Weighted clusters for the spin-1/2 Heisenberg model on the stacked deltoidal trihexagonal lattice, J = (1, 1, 1, 1, 1)

Spins 1/2 sit on the infinite stacked deltoidal trihexagonal lattice (identical layers directly above each other). Its 3D cell has six sites (A, B1 to B3, C1, C2), and B1(−1,1,0) is B1 shifted by (−1,1,0) cells. Each cell's 18 bonds form five symmetry classes:
class 1, J₁ = 1: A–B1, A–B1(−1,1,0), A–B2, A–B2(−1,0,0), A–B3, A–B3(0,1,0) (in a layer, making sheets)
class 2, J₂ = 1: B1–C1, B1–C2, B2–C1(0,1,0), B2–C2, B3–C1, B3–C2(−1,0,0) (in a layer, making sheets)
class 3, J₃ = 1: B1–B1(0,0,1), B2–B2(0,0,1), B3–B3(0,0,1) (between layers, making chains)
class 4, J₄ = 1: A–A(0,0,1) (between layers, making chains)
class 5, J₅ = 1: C1–C1(0,0,1), C2–C2(0,0,1) (between layers, making chains)
H = Σ J Sᵢ·Sⱼ counts each bond once, with ħ = 1. Bound the ground-state energy per site, e.

Bounds are rounded outwards (lower ones down, upper ones up). Unless stated otherwise, gaps and percentages come from the printed numbers.

Let c₁, c₂, c₃, c₄, c₅ be the means of ⟨S·S⟩ over each class. Then e = c₁ + c₂ + 0.5 c₃ + (1/6)c₄ + (1/3)c₅. Adding angular momenta shows 3c₂ + 2c₅ ≥ −7/4 on a five-arm star (C1, B1, B3, B2(0,−1,0), C1(0,0,1), C1(0,0,−1)), 2c₁ + 2c₂ + 2c₃ ≥ −2 on a six-arm star (B1, A, C1, C2, B1(0,0,1), B1(0,0,−1), A(1,−1,0)) and 6c₁ + 2c₄ ≥ −5/2 on an eight-arm star. Multiplying by 1/6, 0.25 and 1/12 and summing gives e ≥ −1.0000.

Any state bounds e from above. These repeat a unit along the given cell vectors, perhaps with commuting or disjoint gates on top, so that interval arithmetic can evaluate them on the infinite lattice.
optimized unit | repeated by | e ≤
twelve unentangled spins | (1,0,0) (0,1,0) (0,0,2) | −0.75 + 10⁻⁶
twelve spins with 36 commuting gates exp(−iθSᶻSᶻ), one a bond, in local axes | (1,0,0) (0,1,0) (0,0,2) | −0.8838
one 12-site cluster | (1,0,0) (0,1,0) (0,0,2) | −0.8338
one 12-site cluster joined by three 4-site gates | (1,0,0) (0,1,0) (0,0,2) | −0.8826

For Anderson's cluster bound, spread one cell's total couplings, 6 for c₁, 6 for c₂, 3 for c₃, 1 for c₄ and 2 for c₅, over the matching terms in a cluster, to make an operator W. Averaged over its symmetry copies, ⟨W⟩ = 6e in the ground state, so e ≥ λ/6 for its lowest eigenvalue λ. The weights can be tuned, and other terms added with weights that cancel over equivalent places, since neither changes that average. These are five of 38 clusters tried with tuned weights, each the best trade-off of bound and simplicity in its size range, except IV, picked as a weaker contrast:
I, a class-3 bond with eight of its ten neighbours: B1, B1(0,0,1), C1, C2, C1(0,0,1), C2(0,0,1), A, A(0,0,1), A(1,−1,0), A(1,−1,1)
II, a class-3 bond with nine of its ten neighbours and one further site: B1, B1(0,0,1), B1(0,0,−1), C1, C2, C1(0,0,1), C2(0,0,1), A, A(0,0,1), A(1,−1,0), A(1,−1,1), A(0,0,−1)
III, a square with nine of its 17 neighbours: A, B1, C1, B3, B2(0,−1,0), A(0,−1,0), A(1,−1,0), C1(0,0,1), C1(0,0,−1), B1(0,0,1), B1(0,0,−1), A(0,0,1), A(0,0,−1)
IV, a square with nine of its 17 neighbours: A, B1, C1, B3, B2(0,−1,0), C1(0,0,1), C1(0,0,−1), A(0,0,1), A(0,0,−1), B1(0,0,1), B1(0,0,−1), B3(0,0,1), B3(0,0,−1)
V, a class-2 bond with its nine neighbours and five further sites: B1, C1, C2, B3, B2(0,−1,0), A(0,−1,0), B1(0,0,1), B1(0,0,−1), C1(0,0,1), C1(0,0,−1), A, A(1,−1,0), A(0,0,1), A(0,0,−1), A(1,−1,1), A(1,−1,−1)

The table has certified lower bounds on e, with the number of free weights in brackets. The gap is from a row's best bound to the best trial state's energy, relative to that energy's magnitude, 0.8838.
cluster | sites | bonds by class | equal weights | tuned weights | added pair terms | added four-site terms | gap | seconds
I | 10 | 4+4+1+2+2 | −1.1123 | none free | none free | none free | 26% | 0.2
II | 12 | 5+4+2+3+2 | −1.1160 | −1.0627 (8) | −1.0474 (29) | not run | 19% | 1
III | 13 | 8+5+2+2+2 | −1.1065 | −1.0403 (9) | −1.0208 (30) | not run | 16% | 4
IV | 13 | 6+7+4+2+2 | −1.1176 | −1.0840 (3) | −1.0511 (11) | not run | 19% | 1
V | 16 | 10+6+2+4+2 | −1.0522 | −1.0021 (6) | −0.9803 (23) | not run | 11% | 30
On V, tuned weights close 30% of the gap from −1.0522 and added pair terms 13%. The 12 sites of II beat the 13 of IV by 0.0037.

Number the sites of V from 1 to 16. Each row's terms share its weight evenly.
for | terms | equal weight | mean in a ground state of that W | tuned weight
c₁ | 1–11, 1–12 | 1.2 | −0.258 | 4.3
c₁ | 4–6, 5–6 | 1.2 | −0.434 | 0.2
c₁ | 4–11, 5–12 | 1.2 | −0.380 | 0.7
c₁ | 7–13, 7–15, 8–14, 8–16 | 2.4 | −0.328 | 0.8
c₂ | 1–2 | 1 | −0.264 | 2.5
c₂ | 1–3 | 1 | −0.393 | 1.6
c₂ | 2–4, 2–5 | 2 | −0.326 | 1.6
c₂ | 7–9, 8–10 | 2 | −0.428 | 0.3
c₃ | 1–7, 1–8 | 3 | −0.339 | 3
c₄ | 11–13, 11–14, 12–15, 12–16 | 1 | −0.349 | 1
c₅ | 2–9, 2–10 | 2 | −0.354 | 2
Equal weights let c₁ be −0.434 on 4–6 but −0.258 on the equivalent 1–11. Tuning gives these two terms the weights 0.10 and 2.2, and both means become −0.355 in a mixture of the tuned W's lowest states. For total Sᶻ = 0, 1, 2, 3, 4, W's lowest levels are −6.0129, −6.0129, −5.9219, −5.6646, −5.2687, and no other sector goes below the least of them. With these rounded weights, interval Cholesky factorization proves W ≥ −6.0129, so e ≥ −1.0022. The table's −1.0021 comes from a separate certificate, with the weights tuned to seven decimals.

That optimum still tells apart operators that the lattice makes equivalent. Added terms equalize the sets (a), (b) and (c) in turn, each the best of up to four tried, using seven of the 17 further free weights.
set | added terms | mean just before its turn | weight
(a) | S·S on 2–13, 2–14, 2–15, 2–16 | −0.198 | 0.86
(a) | S·S on 3–13, 3–14, 3–15, 3–16 | −0.289 | −0.76
(a) | S·S on 6–9, 6–10 | −0.291 | −0.15
(a) | S·S on 9–11, 9–12, 10–11, 10–12 | −0.259 | 0.05
(b) | S·S on 1–13, 1–14, 1–15, 1–16 | 0.214 | −2.93
(b) | S·S on 4–13, 4–14, 5–15, 5–16 | 0.236 | 0.7
(b) | S·S on 7–11, 7–12, 8–11, 8–12 | 0.234 | 2.23
(c) | S·S on 6–11, 6–12 | 0.226 | −0.24
(c) | S·S on 11–12 | 0.229 | −0.43
(c) | S·S on 13–15, 14–16 | 0.244 | 0.67
The eleven earlier weights are now 4.87, 0.11, 0.71, 0.31, 2.55, 1.69, 1.65, 0.11, 3, 1, 2. With this rounding, W ≥ −5.9220, so e ≥ −0.9870, a gain of 0.0152. With unrounded weights, the three steps bring 48.2%, 42.5% and 9.3% of the gain. The table's −0.9803 comes from a separate certificate, with all 23 free weights tuned to seven decimals.

The best lower bound is the table's entry for V with added pair terms, whose certificate isn't printed. So −0.9803 ≤ e ≤ −0.8838, which is 0.1338 to 0.2303 below the unentangled state's −0.75. Quantum Monte Carlo on 1152 sites at temperature 1/40 gives an uncertified −0.9011 ± 0.0001, 82% of the way from the lower bound to the upper.
uncertified mean | optimum of cluster V | best trial state | difference × coefficient in e
c₁ | −0.3599 | −0.2835 | 0.0764
c₂ | −0.3124 | −0.3026 | 0.0098
c₃ | −0.2849 | −0.2963 | −0.0057
c₄ | −0.2915 | −0.2748 | 0.0028
c₅ | −0.3507 | −0.3112 | 0.0132
The last column adds up to 0.0965, which is cluster V's gap.

Retuning cluster III, without added terms, at other values of J₂ gives these bounds, beside some of its uncertified means:
J₂ | e ≥ | c₂
0.25 | −0.8175 | −0.19
0.5 | −0.8780 | −0.28
0.75 | −0.9545 | −0.33
1.25 | −1.1317 | −0.37
1.5 | −1.2266 | −0.38
2 | −1.4222 | −0.40
Used as a trial state at another J₂, the original ground state has energy e + (c₂)(J₂ − 1), which can't be below that row's bound. Since e ≤ −0.8838, J₂ = 2 gives c₂ ≥ (−1.4222 + 0.8838)/1 ≥ −0.539 and J₂ = 0.25 gives c₂ ≤ (−0.8175 + 0.8838)/(−0.75) ≤ −0.088.